Lower bounds from smaller clusters, for charges (+5, −1, −1, −2, −1) of masses (10, 1.5, 1.5, 1.5, 1)

Five point charges move in continuous three-dimensional space, with H = Σ pᵢ²/2mᵢ + Σᵢ<ⱼ qᵢqⱼ/rᵢⱼ and ħ = 1. Particles 1 to 5 have charges +5, −1, −1, −2, −1 and masses 10, 1.5, 1.5, 1.5, 1. E is the bottom of the spectrum, at zero total momentum, with identical particles symmetric in space. Labels such as 12 name groups of particles. Bound E by splitting H.

Bounds are rounded outwards (lower ones down, upper ones up). Gaps, and percentages of them, come from the printed numbers.

If H is split into pieces, E is at least the sum of their ground energies. An attraction −g/r with kinetic energy νk²/2, where the momentum k is conjugate to the separation, has the ground energy −g²/(2ν). An isolated pair has ν = 1/mᵢ + 1/mⱼ:
attracting pairs | g | ν | energy alone
12, 13 | 5 | 23/30 | −16.30
14 | 10 | 23/30 | −65.22
15 | 5 | 1.1 | −11.36

Drop the repulsions (23, 24, 25, 34, 35, 45) and divide each particle's kinetic energy equally among its attractions. Rounded down, the pairs get ν₁₂ = ν₁₃ = ν₁₄ = 0.6916; ν₁₅ = 1.025, so E ≥ −½[2 × 25/0.6916 + 100/0.6916 + 25/1.025] ≥ −120.64. Better, particle 1 gives all to 14. Then ν₁₂ = ν₁₃ = 2/3; ν₁₄ = 23/30; ν₁₅ = 1, and E ≥ −½[2 × 25/(2/3) + 100/(23/30) + 25/1] ≥ −115.22.

At zero total momentum p₁ can be eliminated, and any combination Σcₙpₙ with cⱼ − cᵢ = 1 (and c₁ = 0) is conjugate to the separation of i and j. A semidefinite program picks
k₁₂ = p₂ + 0.06p₃ + 0.03p₄ + 0.07p₅, ν₁₂ = 0.75
k₁₃ = 0.06p₂ + p₃ + 0.03p₄ + 0.07p₅, ν₁₃ = 0.75
k₁₄ = 0.1p₂ + 0.1p₃ + p₄ + 0.11p₅, ν₁₄ = 0.761
k₁₅ = 0.03p₂ + 0.03p₃ + 0.01p₄ + p₅, ν₁₅ = 1.077
To three decimals, Σνk² is 0.761p₂² + 0.761p₃² + 0.762p₄² + 1.094p₅² + 0.197p₂·p₃ + 0.201p₂·p₄ + 0.193p₂·p₅ + 0.201p₃·p₄ + 0.193p₃·p₅ + 0.195p₄·p₅, and twice the kinetic energy is 0.767p₂² + 0.767p₃² + 0.767p₄² + 1.1p₅² + 0.2p₂·p₃ + 0.2p₂·p₄ + 0.2p₂·p₅ + 0.2p₃·p₄ + 0.2p₃·p₅ + 0.2p₄·p₅. Unrounded, the latter minus the former is positive semidefinite. So E ≥ −½[2 × 25/0.75 + 100/0.761 + 25/1.077] ≥ −110.65.

A triple can also keep part of a repulsion. Each takes a positive part of the kinetic form, which fixes its three ν (rounded here, with their shares of the isolated values; the rest of each is spent in triples that lack that pair). Its energy is at least inf (hφ)/φ for its Hamiltonian h and any φ > 0 (Barta). Here log φ is a polynomial of 255 terms in compactified distances, and Bernstein expansions verify the infimum. With optimized shares:
123: potential −1.25/r₁₂ − 1.25/r₁₃ + 1/r₂₃, with ν₁₂ = 0.2299 (30%), ν₁₃ = 0.2299 (30%), ν₂₃ = 0.3034 (23%). Its pair 12 alone would have −3.398, and the triple is above −4.049.
124 (and likewise 134): potential −2.9/r₁₂ − 4.05/r₁₄ + 2/r₂₄, with ν₁₂ = 0.3621 (47%), ν₁₄ = 0.3098 (40%), ν₂₄ = 0.5180 (39%). Its pair 14 alone would have −26.47, and the triple is above −28.293.
125 (and likewise 135): potential −0.85/r₁₂ − 1.25/r₁₅ + 1/r₂₅, with ν₁₂ = 0.1736 (23%), ν₁₅ = 0.3552 (32%), ν₂₅ = 0.3773 (23%). Its pair 15 alone would have −2.199, and the triple is above −2.338.
145: potential −1.9/r₁₄ − 2.5/r₁₅ + 2/r₄₅, with ν₁₄ = 0.1470 (19%), ν₁₅ = 0.3851 (35%), ν₄₅ = 0.4374 (26%). Its pair 14 alone would have −12.28, and the triple is above −12.790.
So E ≥ −4.049 − 2 × 28.293 − 2 × 2.338 − 12.790 ≥ −78.11.

From above, 300 correlated Gaussians give E ≤ −77.27, in ball arithmetic. Relative to that energy:
pieces | E ≥ | gap | seconds
pairs, equal shares | −120.64 | 56% | –
pairs, tuned shares | −115.22 | 49% | –
pairs, mixed momenta | −110.65 | 43% | 0.02
triples | −78.11 | 1.1% | 62
Thus −78.11 ≤ E ≤ −77.27, from the row for triples. Triples close 97% of the gap that pairs leave.

The rest is uncertified. The triples' own trial energies add up to −77.79, so up to about 38% of their gap comes from bounding them, and the rest from the splitting. With the repulsions dropped, the best triples would give about −110. In the Gaussian state the repulsion is 2.34 (23), 14.1 (24, 34), 2.80 (25, 35) and 3.46 (45), or 68% of the pairs' gap of 33.38. Each triple's mean in that state exceeds its bound. The last column is the loss, relative to |E|, of the best splitting without that triple and its copies.
triple | mean | excess, over all copies | loss without it
123 | −3.926 | 0.123 | 3.1%
124 (×2) | −28.105 | 0.376 | 22%
125 (×2) | −2.234 | 0.208 | 4.5%
145 | −12.673 | 0.117 | 7.1%

The relaxations' optimal ⟨1/r⟩, beside the Gaussian state's:
pairs | coupling | pairs' optimum | triples' optimum | Gaussians
12, 13 | −5 | 6.67 | 4.1 | 4.07
14 | −10 | 13.1 | 13 | 12.7
15 | −5 | 4.64 | 2.0 | 1.83
23 | +1 | dropped | 2.1 | 2.34
24, 34 | +2 | dropped | 3.4 | 3.53
25, 35 | +1 | dropped | 1.3 | 1.40
45 | +2 | dropped | 1.8 | 1.73